Building the Kantorovich potential of four electrons on 7 sites of a triangular lattice

A finite lattice model has four electrons, at most one per site. Along two unit vectors at 60°, the sites are A (0,0), B (1,0), C (2,0), D (0,1), E (1,1), F (2,1), G (0,2):

  A B C
   D E F
    G

The Coulomb pair energy 60/r is rounded to w = 60, 35, 30, 23 at squared distances r² = 1, 3, 4, 7. The mean occupations are ρ = A 0.4, B 0.9, C 0.3, D 0.5, E 0.9, F 0.3, G 0.7. A plan is a mixture of configurations (lists of occupied sites) with these means, and V is the least mean repulsion of any plan. No quantum state with these occupations has less.

The pair energies are
   B  C  D  E  F  G
A 60 30 60 35 23 30
B    60 60 60 35 35
C       35 60 60 30
D          60 30 60
E             60 60
F                35

Given any potential u on the sites, call a configuration's repulsion minus its sum of u its net energy. If c is the lowest of the 35 net energies, averaging gives V ≥ c + Σ u_i ρ_i. Start from the Fermi–Amaldi potential, 3/4 of Σ_{j≠i} w_ij ρ_j, rounded: u = A 114, B 121, C 132, D 145, E 132, F 114, G 110. The lowest is ACDF, with c = 238 − 114 − 132 − 145 − 114 = −267, so V ≥ −267 + 496.6 = 229.6.

If every lowest configuration has at most k electrons in a set S, but ρ(S) > k, raising u on S by δ gains δ(ρ(S) − k), until a fuller configuration ties. Each step scans many sets for an S with a large gain. It lists the configurations that are lowest, then one that ties with them soonest and its present net energy.
1. S = BE has ρ = 1.8 but gets none from ACDF. ACDE has 1 there, at 280 − 114 − 132 − 145 − 132 = −243, so δ = 24. Now u = (114, 145, 132, 145, 156, 114, 110), c = −267, V ≥ 272.8.
2. S = BEG has ρ = 2.5 but gets at most 2 from ACDE, ACDF, ACEG. ABEG has 3 there, at 280 − 114 − 145 − 156 − 110 = −245, so δ = 22. Now u = (114, 167, 132, 145, 178, 114, 132), c = −311, V ≥ 283.8.
3. S = BCD has ρ = 1.7 but gets 1 from ABEG, ACEG. BCEG has 2 there, at 305 − 167 − 132 − 178 − 132 = −304, so δ = 7. Now u = (114, 174, 139, 152, 178, 114, 132), c = −318, V ≥ 288.7.
4. S = DE has ρ = 1.4 but gets 1 from ABEG, ACEG, BCEG. BDEF has 2 there, at 305 − 174 − 152 − 178 − 114 = −313, so δ = 5. Now u = (114, 174, 139, 157, 183, 114, 132), c = −323, V ≥ 290.7.
5. S = DEG has ρ = 2.1 but gets 2 from ABEG, ACEG, BCEG, BDEF. BDEG has 3 there, at 335 − 174 − 157 − 183 − 132 = −311, so δ = 12. Now u = (114, 174, 139, 169, 195, 114, 144), c = −347, V ≥ 291.9.
6. S = ABCD has ρ = 2.1 but gets 2 from ABEG, ACEG, BCEG, BDEF, BDEG. BCDG has 3 there, at 280 − 174 − 139 − 169 − 144 = −346, so δ = 1. Now u = (115, 175, 140, 170, 195, 114, 144), c = −349, V ≥ 292.

The lowest configurations can now be mixed into ρ, and such a plan attains the bound:
probability | configuration | repulsion | sum of u
0.3 | ABEG | 60 + 35 + 30 + 60 + 35 + 60 = 280 | 629
0.3 | BDEF | 60 + 60 + 35 + 60 + 30 + 60 = 305 | 654
0.1 | ACEG | 30 + 35 + 30 + 60 + 30 + 60 = 245 | 594
0.1 | BCDG | 60 + 60 + 35 + 35 + 30 + 60 = 280 | 629
0.1 | BCEG | 60 + 60 + 35 + 60 + 30 + 60 = 305 | 654
0.1 | BDEG | 60 + 60 + 35 + 60 + 60 + 60 = 335 | 684
Hence V = 0.3·280 + 0.3·305 + 0.1·245 + 0.1·280 + 0.1·305 + 0.1·335 = 292, which is 39.26 below the mean field, Σ_{i<j} w_ij ρ_i ρ_j = 331.26. Relative to that 39.26, the gap was 159% initially, 49% after step 1, 8.4% after step 3 and 0.25% after step 5.

Since c doesn't depend on ρ, the same u is a tangent bound for every other density:
charge moved | tangent bound | exact | an optimal plan
0.1 from E to G | 292 − 0.1·51 = 286.9 | 287 | 0.3 ABEG + 0.2 BDEF + 0.1 ACEG + 0.1 BCDG + 0.1 BCEG + 0.1 BDEG + 0.1 BDFG
0.2 from C to A | 292 − 0.2·25 = 287 | 288 | 0.5 ABEG + 0.2 BDEF + 0.1 ACDE + 0.1 BDEG + 0.1 BDFG
0.3 from F to C | 292 + 0.3·26 = 299.8 | 301 | 0.3 ABEG + 0.3 BCDE + 0.1 ACEG + 0.1 BCDG + 0.1 BCEG + 0.1 BDEG
0.4 from D to A | 292 − 0.4·55 = 270 | 276.6 | 0.4 ABEG + 0.2 ABEF + 0.1 ABCG + 0.1 ACEG + 0.1 BCEG + 0.1 BDEF